A particle in a polyiamond of 28 triangles

·· ▼A ▲B ▼C ▲D ▼E ·· ·· ·· ··
▼F ▲G ▼H ▲I ▼J ▲K ▼L ▲M ·· ··
▲N ▼O ▲P ▼Q ▲R ▼S ▲T ▼U ▲V ··
·· ·· ·· ·· ▼W ·· ▼X ▲Y ▼Z ▲a
·· ·· ·· ·· ·· ·· ·· ·· ·· ▼b

These equilateral triangles of side 1 are joined along their common edges. Bound the lowest eigenvalue λ₁ of the continuum −∇² with hard walls. Is the uncorrected Crouzeix–Raviart level a lower bound?

Bounds are rounded outwards (lower ones down, upper ones up), and the tabulated levels μ are rounded down. Gaps and percentages come from the printed numbers.

The area is 7√3, so Faber–Krahn gives λ₁ ≥ 1.498. Along the three lattice directions, chord lengths ℓ are at most (5, 4, 3) in Q, R and S; (4, 4, 3) in H, I, J, K and L; (4, 3, 3) in B, C and D. Each chord costs at least π²/ℓ², |∇ψ|² is 2/3 of the three squared derivatives' sum, and no triangle, listed or not, has a smaller Σ1/ℓ² than the first, so λ₁ ≥ (2π²/3)(1/25 + 1/16 + 1/9) ≥ 1.405.

Crouzeix–Raviart functions are linear on each triangle and match only at edge midpoints. Their lowest level μ obeys μu = 16u − 4s, where s sums u over the other edges of an edge's two triangles. By Collatz–Wielandt, the largest s/u for any positive u on the 32 inner edges bounds μ from below:

edge | u | s | s/u ≤
AB | 30 | 39 + 65 = 104 | 3.467
BC | 39 | 30 + 65 + 42 = 137 | 3.513
BH | 65 | 30 + 39 + 67 + 92 = 228 | 3.508
CD | 42 | 39 + 34 + 75 = 148 | 3.524
DE | 34 | 42 + 75 = 117 | 3.442
DJ | 75 | 42 + 34 + 99 + 89 = 264 | 3.520
FG | 33 | 67 + 46 = 113 | 3.425
GH | 67 | 65 + 33 + 46 + 92 = 236 | 3.523
GO | 46 | 33 + 67 + 24 + 37 = 161 | 3.500
HI | 92 | 65 + 67 + 99 + 93 = 324 | 3.522
IJ | 99 | 75 + 92 + 93 + 89 = 349 | 3.526
IQ | 93 | 92 + 99 + 59 + 78 = 328 | 3.527
JK | 89 | 75 + 99 + 56 + 83 = 313 | 3.517
KL | 56 | 89 + 83 + 24 = 196 | 3.500
KS | 83 | 89 + 56 + 78 + 69 = 292 | 3.519
LM | 24 | 56 + 27 = 83 | 3.459
MU | 27 | 24 + 45 + 24 = 93 | 3.445
NO | 24 | 46 + 37 = 83 | 3.459
OP | 37 | 46 + 24 + 59 = 129 | 3.487
PQ | 59 | 93 + 37 + 78 = 208 | 3.526
QR | 78 | 93 + 59 + 78 + 45 = 275 | 3.526
RS | 78 | 83 + 78 + 45 + 69 = 275 | 3.526
RW | 45 | 78 + 78 = 156 | 3.467
ST | 69 | 83 + 78 + 45 + 37 = 243 | 3.522
TU | 45 | 27 + 69 + 37 + 24 = 157 | 3.489
TX | 37 | 69 + 45 + 14 = 128 | 3.460
UV | 24 | 27 + 45 + 12 = 84 | 3.500
VZ | 12 | 24 + 10 + 7 = 41 | 3.417
XY | 14 | 37 + 10 = 47 | 3.358
YZ | 10 | 12 + 14 + 7 = 33 | 3.300
Za | 7 | 12 + 10 + 2 = 24 | 3.429
ab | 2 | 7 | 3.500

So μ ≥ 16 − 4×328/93 = 176/93, from IQ. Liu's bound 1/λ₁ ≤ 1/μ + (0.1893h)² allows for what such functions miss on triangles of side h. With h = 1 it gives λ₁ ≥ 1.772. From above, take a continuous piecewise linear ψ with these values on the lattice with h = 1/2, where dots lie on the wall:

     ·   ·   ·   ·   ·   ·   ·
       ·   4   8   8   4   ·
 ·   ·   ·  11  16  13   ·   ·   ·
   ·   4  11  18  20  15   9   5   ·
     ·   8  15  19  19  15  11   6   ·
   ·   3   7  11  13  13  10   8   4   ·
 ·   ·   ·   ·   ·   5   ·   5   5   2   ·
                   ·   ·   ·   2   2   1   ·
                     ·       ·   ·   ·   0   ·
                                       ·   ·
                                         ·

With Σψ² = 4076 and Σψψ′ = 10220 over neighbouring pairs, λ₁ ≤ 32(12228 − 10220)/(12228 + 10220) ≤ 2.863. On finer meshes, the same two methods give:

h | edges | μ | lower | upper | gap/upper | time
1/2 | 148 | 2.280 | 2.234 | 2.853 | 22% | 20 ms
1/4 | 632 | 2.4181 | 2.405 | 2.632 | 8.6% | 30 ms
1/8 | 2608 | 2.4743 | 2.4708 | 2.5586 | 3.4% | 60 ms
1/16 | 10592 | 2.49738 | 2.4965 | 2.5318 | 1.4% | 0.7 s (also bounding λ₂ to λ₅)

Given λ₂ ≥ 4.18 from the last mesh, Lehmann–Goerisch with 2617 quartic functions narrows this to 2.51388 ≤ λ₁ ≤ 2.51409.

At h = 1, μ ≈ 1.948. With λ₁ ≈ 2.5140, and from h = 1 to 1/16, μ/λ₁ − 1 is −23%, −9.3%, −3.8%, −1.6% and −0.66%. So μ isn't seen to exceed λ₁ on these meshes, though only Liu's term guarantees a bound. That term accounts for 16% of the slack at h = 1/2 and 5.0% at 1/16.